Positive kernels for the spin-½ chain with Heisenberg couplings 3/(4r² − 1) and short-range Heisenberg bonds

Each site n ∈ ℤ has a spin Sₙ of length ½ (ħ = 1), and

H = Σₙ Σᵣ J(r) Sₙ·Sₙ₊ᵣ + Σₙ [−1.5 Sₙ·Sₙ₊₁],

with J(r) = 3/(4r² − 1) for every r ≥ 1. Bound the ground-state energy per site, e, with no cut-off on the range.

Bounds are rounded outwards (lower ones down, upper ones up), and each term of a lower bound, such as the self-energy, is rounded down. Gaps and percentages come from the printed numbers.

For a block of ℓ adjacent spins with total spin T, let Q(ℓ) = T² ≥ 0. Summed over positions, it holds each pair at distance r < ℓ with weight 2(ℓ − r), and each Sₙ² with weight ℓ. Since J = 1, 1/5, 3/35, 1/21, 1/33, 3/143, … is convex, the numbers a(ℓ) = [J(ℓ − 1) − 2J(ℓ) + J(ℓ + 1)]/2 are positive: a(4) = 4/385, a(5) = 4/1001, a(6) = 4/2145, a(7) ≈ 0.000987, …. Per site, the sum of a(ℓ)Q(ℓ) over ℓ ≥ 4 is ½G(0) Sₙ² + Σᵣ G(r) Sₙ·Sₙ₊ᵣ, where G equals J for r ≥ 3 and continues inwards along a straight line, G(2) = 13/105, G(1) = 17/105 and G(0) = 1/5. G is called a positive kernel because this operator is nonnegative. Odd blocks have half-integer spin and Q ≥ 3/4, so it is even at least (3/4)[a(5) + a(7) + …] ≥ 0.0042.

Taking that operator out of H leaves J − G = 88/105 at r = 1 and 8/105 at r = 2, the short-range terms, and the self-energy −(1/10) Sₙ² = −3/40. Apart from that constant, this is the sum of the translates of

K = −(139/420) (S₁·S₂ + S₂·S₃) + (8/105) S₁·S₃,

and so at least K's lowest level per site. The sectors of K begin at −2/35 ≈ −0.057 for total spin ½ (2 multiplets) and −41/280 ≈ −0.14643 for 3/2 (1). So e ≥ −0.1465 − 0.075 + 0.0042 = −0.2173.

A matrix-product state of bond dimension 24, with blocks of over 49 spins bounded piecewise by Cauchy–Schwarz, gives e ≤ −0.1345. It has ⟨Q(4)⟩ = 2.82, ⟨Q(5)⟩ = 2.52, ⟨Q(6)⟩ = 2.13, ⟨Q(7)⟩ = 2.00 and ⟨Q(12)⟩ = 2.56. Its Σ a(ℓ)[⟨Q(ℓ)⟩ − min Q(ℓ)] over 4 ≤ ℓ ≤ 49 is 0.0455, which is 55% of the gap from −0.1345 down to −0.2173.

Using only blocks with ℓ ≥ 6 gives G(0), …, G(4) ≈ 0.0769, 0.0676, 0.0583, 0.04895, 0.0396, so J − G ≈ 0.9324, 0.1417, 0.0368, 0.0080. Sharing each remaining term unevenly among its copies on five spins gives

K = −0.2838 S₂·S₃ − 0.2838 S₃·S₄ + 0.1417 S₂·S₄ + 0.0184 S₁·S₄ + 0.0184 S₂·S₅ + 0.008 S₁·S₅.

The sectors of K begin at −0.1298 for total spin ½, −0.118 for 3/2 and −3811/40000 ≈ −0.095 for 5/2. So e ≥ −0.1298 − 0.0289 (self-energy) + 0.0012 (odd blocks) − 0.0001 (rounding of the couplings) = −0.1576.

Below, couplings that fit in a cluster are bounded by minimizing over density matrices with equal left and right marginals. The longer ones are each set to their least value, −0.75 J(r), or absorbed in a kernel that equals J at those distances. It is the straight line, or an optimized one that may hold any squares of weighted sums of 25 adjacent spins and reweight the odd blocks. A gap is the distance to −0.1345 as a fraction of |e| ≈ 0.1345.

spins | ΣJ beyond the cluster | bond by bond | gap | straight line | gap | optimized | gap | its time
3 | 0.30 | −0.37501 | 179% | −0.2172 | 61% | −0.161 | 20% | 0.1 s
4 | 0.21 | −0.322 | 139% | −0.161 | 20% | −0.1573 | 17% | 0.1 s
5 | 0.17 | −0.296 | 120% | −0.1571 | 17% | −0.155 | 15% | 0.1 s
6 | 0.14 | −0.269 | 100% | −0.1571 | 17% | −0.155 | 15% | 0.1 s
7 | 0.12 | −0.240 | 78% | −0.148 | 10% | −0.146 | 8.6% | 0.4 s
8 | 0.10 | −0.226 | 68% | −0.146 | 8.6% | −0.1438 | 6.9% | 0.3 s
9 | 0.088 | −0.206 | 53% | −0.1407 | 4.6% | −0.1397 | 3.9% | 0.7 s
10 | 0.079 | −0.200 | 49% | −0.1394 | 3.6% | −0.1387 | 3.1% | 5 s

Altogether −0.1387 ≤ e ≤ −0.1345. The lower bound comes from the table's optimized entry for ten spins, by a separate certificate that is not printed. On ten spins the optimized kernel leaves a gap of 0.0042, 16 times smaller than the 0.0655 from bounding far bonds one by one. The kernels there, and the uncertified means of Sₙ·Sₙ₊ᵣ, are:

r | J | straight-line G | optimized G | mean with the optimized G | in the trial state
0 | – | 0.0206 | 0.0165 | – | –
1 | 1.0 | 0.0193 | 0.0156 | 0.156 | 0.153
2 | 0.20 | 0.0180 | 0.0148 | −0.105 | −0.111
3 | 0.086 | 0.0167 | 0.0145 | −0.343 | −0.323
4 | 0.048 | 0.0154 | 0.0135 | −0.293 | −0.246
5 | 0.030 | 0.0141 | 0.0125 | −0.062 | −0.039
6 | 0.021 | 0.0127 | 0.0116 | 0.158 | 0.125
7 | 0.015 | 0.0114 | 0.0106 | 0.241 | 0.157
8 | 0.012 | 0.0101 | 0.0093 | 0.148 | 0.071
9 | 0.0093 | 0.0088 | 0.0083 | −0.075 | −0.050